Which solvable potential comes closest to a cored Dehnen halo?

In the continuum in three dimensions, H = −½∇² + V(r) (ħ = 1, unit mass), with V(r) = −15(1 + 2r)/(1 + r)². With n radial nodes, bound the levels (n = 0, ℓ = 1), (n = 1, ℓ = 0), (n = 1, ℓ = 1) and (n = 2, ℓ = 0) by pointwise comparison with solvable potentials. Errors, in brackets, are relative to the binding energy.

Bounds are rounded outwards (lower ones down, upper ones up). Errors and the gap come from the printed numbers.

Let U be V plus the centrifugal term. If U − W ≥ c everywhere, min–max puts each level above c plus W's level, and U − W ≤ c puts it below. Each c is proved in interval arithmetic, for rounded parameters. Only some of the forms tried are listed. On each side the last is the best, leaving aside any that barely improves on a simpler one. Errors are measured from the middle of the node count's interval.

For n = 0, ℓ = 1, U = −15(1 + 2r)/(1 + r)² + 1/r², and a validated node count gives −8.7333 < E < −8.7332.
- The Coulomb form, W = ½[s(s − 1)/r² − b/r], has the level ½[−b²/(2n + 2s)²]. With s = 2 and b = 7.78: W = 1/r² − 3.89/r and U − W ≥ −7.362, tightest at r ≈ 1.0. Adding ½[−(7.78/4)²] ≈ −1.892 gives E ≥ −9.26 (6.0%).
- The Pöschl–Teller form, W = ½[α²s(s − 1)/sinh²(αr) − α²b(b + 1) sech²(αr)], has the level ½[−α²(b − s − 2n)²] if b > s + 2n. With α = 0.67, s = 1.86 and b = 4.88: W = 0.35903022/sinh²(0.67r) − 6.44045808 sech²(0.67r) and U − W ≥ −6.728, tightest at r ≈ 0.68 and 1.5. Adding ½[−(0.67·3.02)²] ≈ −2.0471 gives E ≥ −8.776 (0.49%).
- From below, the search found no gain from moving s away from 2 in the Coulomb form.
- The oscillator form, W = ½[s(s − 1)/r² + b²r²], has the level ½[b(4n + 2s + 1)]. With s = 2 and b = 1.63: W = 1/r² + 1.32845r² and U − W ≤ −12.445, tightest at r ≈ 1.2. Adding ½[1.63·5] ≈ 4.075 gives E ≤ −8.37 (4.2%).
- Pöschl–Teller, with α = 0.38, s = 2 and b = 12.9: W = 0.1444/sinh²(0.38r) − 12.946182 sech²(0.38r) and U − W ≤ 0.098, tightest at r ≈ 1.2. Adding ½[−(0.38·10.9)²] ≈ −8.578 gives E ≤ −8.48 (2.9%).
- The trigonometric Rosen–Morse form, W = ½[s(s − 1)α²/sin²(αr) − bα cot(αr)], has the level ½[−b²/(2n + 2s)² + α²(n + s)²] inside a wall at π/α. With α = 0.7, s = 2.7 and b = 10.6: W = 1.12455/sin²(0.7r) − 3.71 cot(0.7r) and U − W ≤ −8.5207, tightest at r ≈ 1.6. Adding ½[1.89² − (10.6/5.4)²] ≈ −0.1406 gives E ≤ −8.661 (0.83%).
- From above, the search found no gain from moving s away from 2 in the oscillator form.
The gap is 1.3%. This is how far the two best curves lie from U:
r | 0.46 | 0.76 | 1.2 | 1.7 | 2.3
probability inside r | 2% | 15% | 53% | 86% | 98%
Pöschl–Teller, below | 0.146 | 0.007 | 0.017 | 0.010 | 0.211
trigonometric Rosen–Morse, above | 0.372 | 0.018 | 0.025 | 0.006 | 0.276

For n = 1, ℓ = 0, U = −15(1 + 2r)/(1 + r)², and a validated node count gives −7.693 < E < −7.692.
- Coulomb, with s = 1 and b = 7.73: W = −3.865/r and U − W ≥ −7.387, tightest at r ≈ 1.0. Adding ½[−(7.73/4)²] ≈ −1.867 gives E ≥ −9.26 (20%).
- Pöschl–Teller, with α = 0.68, s = 0.94 and b = 5.27: W = −0.01303968/sinh²(0.68r) − 7.63951848 sech²(0.68r) and U − W ≥ −6.563, tightest at r ≈ 0.30 and 1.9. Adding ½[−(0.68·2.33)²] ≈ −1.255 gives E ≥ −7.82 (1.7%).
- Oscillator, with s = 1 and b = 1.27: W = 0.80645r² and U − W ≤ −11.38, tightest at r ≈ 1.7. Adding ½[1.27·7] ≈ 4.445 gives E ≤ −6.93 (9.9%).
- Pöschl–Teller, with α = 0.32, s = 1 and b = 14.9: W = −12.129792 sech²(0.32r) and U − W ≤ 0.117, tightest at r ≈ 1.5. Adding ½[−(0.32·11.9)²] ≈ −7.250 gives E ≤ −7.13 (7.3%).
- Trigonometric Rosen–Morse, with α = 0.74, s = 1.76 and b = 7.95: W = 0.36623488/sin²(0.74r) − 2.9415 cot(0.74r) and U − W ≤ −8.432, tightest at r ≈ 0.39 and 2.1. Adding ½[2.0424² − (7.95/5.52)²] ≈ 1.049 gives E ≤ −7.38 (4.1%).

For n = 1, ℓ = 1, U = −15(1 + 2r)/(1 + r)² + 1/r², and a validated node count gives −6.5757 < E < −6.5756.
- Coulomb, with s = 2 and b = 12.5: W = 1/r² − 6.25/r and U − W ≥ −5.436, tightest at r ≈ 1.5. Adding ½[−(12.5/6)²] ≈ −2.170 gives E ≥ −7.61 (16%).
- Pöschl–Teller, with α = 0.53, s = 1.82 and b = 6.77: W = 0.20960758/sinh²(0.53r) − 7.388077305 sech²(0.53r) and U − W ≥ −5.4349, tightest at r ≈ 0.62 and 2.4. Adding ½[−(0.53·2.95)²] ≈ −1.2223 gives E ≥ −6.658 (1.3%).
- Oscillator, with s = 2 and b = 0.999: W = 1/r² + 0.4990005r² and U − W ≤ −10.317, tightest at r ≈ 2.1. Adding ½[0.999·9] ≈ 4.496 gives E ≤ −5.82 (11%).
- Pöschl–Teller, with α = 0.27, s = 2 and b = 16.9: W = 0.0729/sinh²(0.27r) − 11.0264895 sech²(0.27r) and U − W ≤ 0.037, tightest at r ≈ 2.0 and ∞. Adding ½[−(0.27·12.9)²] ≈ −6.066 gives E ≤ −6.02 (8.5%).
- Trigonometric Rosen–Morse, with α = 0.49, s = 2.9 and b = 13.9: W = 0.6614755/sin²(0.49r) − 3.4055 cot(0.49r) and U − W ≤ −6.707, tightest at r ≈ 2.5. Adding ½[1.911² − (13.9/7.8)²] ≈ 0.238 gives E ≤ −6.46 (1.8%).

For n = 2, ℓ = 0, U = −15(1 + 2r)/(1 + r)², and a validated node count gives −5.903 < E < −5.902.
- Coulomb, with s = 1 and b = 12.4: W = −6.2/r and U − W ≥ −5.471, tightest at r ≈ 1.4. Adding ½[−(12.4/6)²] ≈ −2.136 gives E ≥ −7.61 (29%).
- Pöschl–Teller, with α = 0.54, s = 0.93 and b = 7.27: W = −0.00949158/sinh²(0.54r) − 8.76591882 sech²(0.54r) and U − W ≥ −5.305, tightest at r ≈ 0.29 and 2.8. Adding ½[−(0.54·2.34)²] ≈ −0.798 gives E ≥ −6.11 (3.5%).
- Oscillator, with s = 1 and b = 0.795: W = 0.3160125r² and U − W ≤ −9.311, tightest at r ≈ 2.6. Adding ½[0.795·11] ≈ 4.373 gives E ≤ −4.93 (16%).
- Pöschl–Teller, with α = 0.24, s = 1 and b = 18.5: W = −10.3896 sech²(0.24r) and U − W ≤ 0.059, tightest at r ≈ 2.3 and ∞. Adding ½[−(0.24·13.5)²] ≈ −5.2488 gives E ≤ −5.18 (12%).
- Trigonometric Rosen–Morse, with α = 0.48, s = 2.11 and b = 11.8: W = 0.26980992/sin²(0.48r) − 2.832 cot(0.48r) and U − W ≤ −6.461, tightest at r ≈ 3.1. Adding ½[1.9728² − (11.8/8.22)²] ≈ 0.916 gives E ≤ −5.54 (6.1%).

By these comparisons, the step from (n = 0, ℓ = 1) up to (n = 1, ℓ = 0) is between 0.84 and 1.40, which proves their order.